Temple's bound with a proved gap for an 11-site piece of the triangular lattice in the Hubbard model

The sites, with one orbital each, lie on a triangular grid:

 1   2   3
       4   5   6   7
             8   9  10
              11

The 17 nearest-neighbour bonds are 1–2–…–7, 8–9–10, 2–4, 3–5, 5–8, 6–8, 6–9, 7–9, 7–10, 8–11 and 9–11. The Hamiltonian is H = −t Σ hᵢⱼ + U Σ nᵢ↑nᵢ↓, where hᵢⱼ = Σσ (c†ᵢσ cⱼσ + h.c.) hops along a bond. Here t = −1 and U = 3, so energies are in units of |t|.

With three electrons and total spin 1/2, this finite lattice model has 440 multiplets, with energies E₀ ≤ E₁ ≤ …. We bound E₀ from both sides, using only products of the Hamiltonian with vectors.

Bounds are rounded outwards: lower ones (including Temple's ρ) down, and upper ones (the mean energies) up. Differences and percentages come from the printed numbers.

Temple's inequality says that a state with mean energy m and variance σ² gives E₀ ≥ m − σ²/(ρ − m), provided that m < ρ ≤ E₁. It follows from ⟨(H − E₀)(H − ρ)⟩ ≥ 0. A Ritz value for E₁ is an upper bound, so it can't serve as ρ. But the repulsion is positive, so no level Eⱼ falls as U grows, and at U = 0 all are known. The one-electron levels are −2.1296, −1.7578, −1.5177, −1.1870, −1, −0.6807, 0.2150, 0.7354, 1.2116, 2.5689 and 3.5419. Listing their occupations from the lowest up, the free doublets begin:

level | occupations | energy
E₀ | 21 | −6.0170
E₁ | 201 | −5.7769
E₂ | 12 | −5.6452
E₃ | 2001 | −5.4462
E₄–E₅ | 111 | −5.4051

The free E₁ gives ρ = −5.777, but at U = 3 the best trial state has m = −5.635113, which is above it. So start from E₃ ≥ −5.447 and raise U in steps, with the start and the steps planned from the numerical low spectrum up to the final U. Eⱼ ≥ x means that at most j levels lie below x, so finding i of them in a window under x leaves at most j − i below the window, there and at all larger U. Residuals verify each value to 10⁻⁴ (<0.01 s in all, without the planning).

U | known | eigenvalues found below that | conclusion
1.35 | E₃ ≥ −5.447 | −5.4496 | E₂ ≥ −5.450
2.2 | E₂ ≥ −5.450 | −5.4606 | E₁ ≥ −5.461

So ρ = −5.461 is valid at U = 3, whereas such a chain from E₂ is estimated to end near −5.65. The trial states are Lanczos vectors grown from the free ground doublet, which has Σ⟨nᵢ↑nᵢ↓⟩ = 0.0013 + 0.0219 + 2×0.0086 + 0.0988 + 0.0529 + 0.0014 + 0.0124 + 0.0249 + 0.0073 + 0.0007 = 0.2388, and so m ≈ −6.0170 + 3×0.2388. The tridiagonal matrix begins with −5.30, 1.41, 0.99, 1.21, 1.27 on its diagonal and 1.28, 3.05, 3.19, 3.01 beside it. Lehmann's bound is Temple's for the vector of the same Krylov space that makes it highest. Widths are shares of the 0.335 that m gains in all.

Lanczos steps | m ≥ E₀ | σ² | ρ − m | Temple | width | Lehmann | width
0 | −5.300 | 1.64 | −0.161 | no bound | – | no bound | –
1 | −5.536 | 0.306 | 0.075 | −9.7 | 1243% | −9.2 | 1094%
2 | −5.5934 | 0.108 | 0.1324 | −6.41 | 244% | −6.20 | 181%
3 | −5.615 | 0.0392 | 0.154 | −5.87 | 76% | −5.79 | 52%
4 | −5.622 | 0.0199 | 0.161 | −5.75 | 38% | −5.692 | 21%
6 | −5.629 | 0.00608 | 0.168 | −5.666 | 11% | −5.645 | 4.8%
8 | −5.6315 | 0.00441 | 0.1705 | −5.658 | 7.9% | −5.6380 | 1.9%
10 | −5.6337 | 0.00328 | 0.1727 | −5.653 | 5.8% | −5.6366 | 0.87%
12 | −5.6347 | 0.00101 | 0.1737 | −5.6406 | 1.8% | −5.6360 | 0.39%
15 | −5.63505 | 0.000133 | 0.17405 | −5.63582 | 0.23% | −5.63531 | 0.078%
20 | −5.635113 | 0.0000102 | 0.174113 | −5.635172 | 0.018% | −5.635132 | 0.0057%

Taking E₀ ≈ −5.635113, after four steps the upper bound is off by 0.013 and Temple's by 0.11. The inequality allows the admixed states to sit at ρ, 0.174 above E₀, while their typical excitation energy σ²/(m − E₀) is 0.0199/0.013 ≈ 1.5. The numerical E₁ ≈ −5.408 in place of ρ would narrow Temple's last bracket by a factor of 1.30. Temple's last bound is −5.635172, and Lehmann's best gives −5.635132 ≤ E₀ ≤ −5.635113. This doublet is nondegenerate, with the next at least 0.174113 higher.